Weighted cluster bounds for the Hubbard model on the square lattice with diagonal bonds at n = 1/4

Spin-½ electrons move on an infinite two-dimensional lattice. The bond vectors, in the lattice basis, are of two types:
  α (sides): (1,0), (0,1), with t = 1
  β (diagonals): (1,1), (1,−1), with t = 0.25
Each site has eight bonds.

  H = −Σ_bonds t T_ij + Σ_sites U d_i,

with T_ij = Σ_σ (c†_iσ c_jσ + h.c.), n_i = n_i↑ + n_i↓ and d_i = n_i↑ n_i↓. Here U = 8. There are n = 1/4 electrons per site, and e is the ground-state energy per site. How well do clusters of 2 to 8 sites, and stars, bound e from below?

Bounds are rounded outwards (lower ones down, upper ones up), and levels are rounded down unless marked “about”; a tiny safety margin can shift even round values. Unless stated otherwise, gaps and percentages come from the printed numbers.

Single bonds. Sharing each site's terms equally among its bonds writes H − μ Σ n_i, with μ = −5, as a sum of two-site operators h.
  α, 2 per cell: h = −T_12 + (d_1 + d_2) + 0.625(n_1 + n_2). Its covalent and even ionic singlets form [[1.25, −2], [−2, 2.25]]. With N = 0 to 4 electrons the lowest levels are 0, −0.375, 1.75 − 0.5√17 ≥ −0.3116, 1.875 and 4.5.
  β, 2 per cell: h = −0.25 T_12 + (d_1 + d_2) + 0.625(n_1 + n_2). Its covalent and even ionic singlets form [[1.25, −0.5], [−0.5, 2.25]]. The levels are 0, 0.375, 1.75 − 0.5√2 ≥ 1.0428, 2.625 and 4.5.
A cell has ⟨Σ n_i⟩ = 0.25, so e ≥ 2 × (−0.375) + 2 × (0) − 5 × 0.25 = −2.0000.

Stars. Give each site its own terms, with μ = −2, and half of each of its bonds. Its neighbours then enter through a single orbital 2, with hopping ½√(Σt²).
  Σt² = 4 × 1² + 4 × 0.25², so h = −√1.0625 T_12 + 8 d_1 + 2 n_1, with lowest levels 0, 1 − 0.25√33 ≥ −0.4362, −0.8052, 7 − 0.25√417 ≥ 1.8948 and 12 for N = 0 to 4.
So e ≥ −0.8052 − 2 × 0.25 = −1.3052.

Upper bounds come from trial states. Uncorrelated sites, filled at random so as to minimize just the on-site terms, have energy 0. A Hartree–Fock state with no appreciable local spins and about equal densities on all sites gives e ≤ −0.8546. Separate strips holding 3/4 of the bonds, in matrix-product states of bond dimension 50, give e ≤ −0.8119. A gap is the distance from a lower bound to −0.8546, relative to the energy 0.8546 gained over the uncorrelated sites.

Anderson's clusters. Averaging a ground state over the lattice's symmetries keeps its energy and gives equivalent terms equal means. So if a cluster operator h has the same total coefficient, for each type of term, as one cell of H − μ Σ n_i, then e − 0.25μ = ⟨h⟩, which is at least the lowest level λ of h over all sectors of particle number and Sᶻ. Each bound has its own best μ, and a cluster's means refer to a mixture of the lowest states of h with the right density. The table gives the lower bound on e when each total is shared equally, and when the shares are optimized. Sites are named by position, so 10 is the site at (1,0).
row | sites | shape | bonds | largest sector | equal weights | optimized | gap | seconds
(a) | 00 01 10 | triangle | 2α 1β | 9 | −1.2647 | −1.2501 | 46% | <0.1
(b) | 00 01 10 11 | complete graph | 4α 2β | 36 | −1.2501 | −1.2501 | 46% | <0.1
(c) | 00 01 02 10 11 | five triangles | 5α 3β | 100 | −1.2544 | −1.2007 | 40% | 0.1
(d) | 00 01 02 10 11 12 | eight triangles | 7α 4β | 400 | −1.2219 | −1.1829 | 38% | 0.2
(e) | 01 02 10 11 12 20 21 | ten triangles | 8α 6β | 1225 | −1.2272 | −1.1763 | 38% | 0.6
(f) | 00 01 02 10 11 12 21 | ten triangles | 8α 6β | 1225 | −1.2512 | −1.1762 | 38% | 0.8
(g) | 00 01 02 10 11 12 20 21 | 13 triangles | 10α 7β | 4900 | −1.2397 | −1.1751 | 38% | 8
With equal weights (c), (e), (f) and (g) each lose to some smaller cluster. Optimized, (c) with 5 sites beats every equal-weight row.

Number the sites as listed, from 1. Row (a) has bonds α 12 13, β 23. Its optimized weights, at μ = −5, round to
  h = −2(T_12 + T_13)/2 − 0.5 T_23 + 2.67 d_1 + 5.33(d_2 + d_3)/2 + 2 n_1 + 3(n_2 + n_3)/2.
With 0, 1, 2, … electrons the lowest levels are about 0.000, 0.000, 0.62, 3.35, 7.54, 12.33, 18.00. The proved minimum gives e ≥ −0.0001 − 5 × 0.25 = −1.2501.

Row (c) has bonds α 12 14 23 25 45, β 15 24 35. Its optimized weights, at μ = −4, round to
  h = −0.48 T_12 − 0.27 T_14 − 0.5 T_23 − 0.42 T_25 − 0.33 T_45 − 0.09 T_15 − 0.24 T_24 − 0.17 T_35 + 1.34 d_1 + 2.56 d_2 + 1.06 d_3 + 1.37 d_4 + 1.67 d_5 + 0.65 n_1 + 1.39 n_2 + 0.51 n_3 + 0.64 n_4 + 0.81 n_5.
The levels are about 0.00, −0.201, −0.201, 0.41, 1.37, 2.63, 4.35, 6.51, 8.92, 11.77, 16.00. The proved minimum gives e ≥ −0.2012 − 4 × 0.25 = −1.2012. A separate certificate, not shown, has less rounded coefficients, and its own minimum over all particle numbers gives −1.2007.

Row (d) has bonds α 12 14 23 25 36 45 56, β 15 24 26 35. Its optimized weights, at μ = −4.18, round to
  h = −1.32(T_12 + T_23 + T_45 + T_56)/4 − 0.27(T_14 + T_36)/2 − 0.41 T_25 − 0.5(T_15 + T_24 + T_26 + T_35)/4 + 3.69(d_1 + d_3 + d_4 + d_6)/4 + 4.31(d_2 + d_5)/2 + 1.93(n_1 + n_3 + n_4 + n_6)/4 + 2.25(n_2 + n_5)/2.
The levels are about 0.00, −0.138, −0.138, 0.31, 0.84, 1.76, 2.80, 4.16, 5.62, 7.46, 9.38, 12.63, 16.36. The proved minimum gives e ≥ −0.1380 − 4.18 × 0.25 = −1.1830. A separate certificate with less rounded coefficients gives −1.1829.

Row (e) has bonds α 12 14 25 34 36 45 47 67, β 13 15 24 37 46 57. In its certificate, at μ = −4.28, h is the sum over rows of the coefficient times the average of the operators.
operators | equal share | mean at equal shares (uncertified) | optimized coefficient, rounded
T_ij on α bonds, total −2:
  T_12, T_25, T_36, T_67 | 1/2 | 0.41 | −0.17
  T_14, T_34, T_45, T_47 | 1/2 | 0.63 | −1.83
T_ij on β bonds, total −0.5:
  T_13, T_57 | 1/3 | 0.46 | 0.05
  T_15, T_37 | 1/3 | 0.46 | 0.07
  T_24, T_46 | 1/3 | 0.55 | −0.62
d_i, total 8:
  d_1, d_3, d_5, d_7 | 4/7 | 0.005 | 2.57
  d_2, d_6 | 2/7 | 0.002 | 1.26
  d_4 | 1/7 | 0.02 | 4.17
n_i, total 4.28:
  n_1, n_3, n_5, n_7 | 4/7 | 0.24 | 1.51
  n_2, n_6 | 2/7 | 0.18 | 0.66
  n_4 | 1/7 | 0.44 | 2.11
The levels are about 0.00, −0.106, −0.106, 0.23, 0.61, 1.02, 1.44, 2.17, 3.07, 4.02, 5.01, 6.04, 7.09, 10.09, 16.56. The proved minimum gives e ≥ −0.1065 − 4.28 × 0.25 = −1.1765. A separate certificate with less rounded coefficients gives −1.1763. Equal weights let ⟨n_4⟩ exceed ⟨n_2⟩ by 0.26, and the optimum brings both to about 0.25.

Reweighting (e) gains 0.0509, or 14% of its gap at equal weights. By the unrounded bounds of separate runs, reweighting only T_ij gives 89% of that gain, only n_i gives 88% and only d_i gives 36%. Reweighting all but T_ij gives 93%, all but n_i gives 90% and all but d_i gives 90%.

The gap 0.3217 of (e) splits among the terms of H by the difference of their uncertified means:
term | coefficient per site | mean in the bound | in the best trial state | part of the gap
T_ij on α bonds | −2 | 0.4884 | 0.4079 | 0.161
T_ij on β bonds | −0.5 | 0.4856 | 0.3273 | 0.079
d_i | 8 | 0.0054 | 0.0156 | 0.082

Result: −1.1751 ≤ e ≤ −0.8546, a gap of 38%. The lower bound comes from row (g), by a separate certificate that is not shown.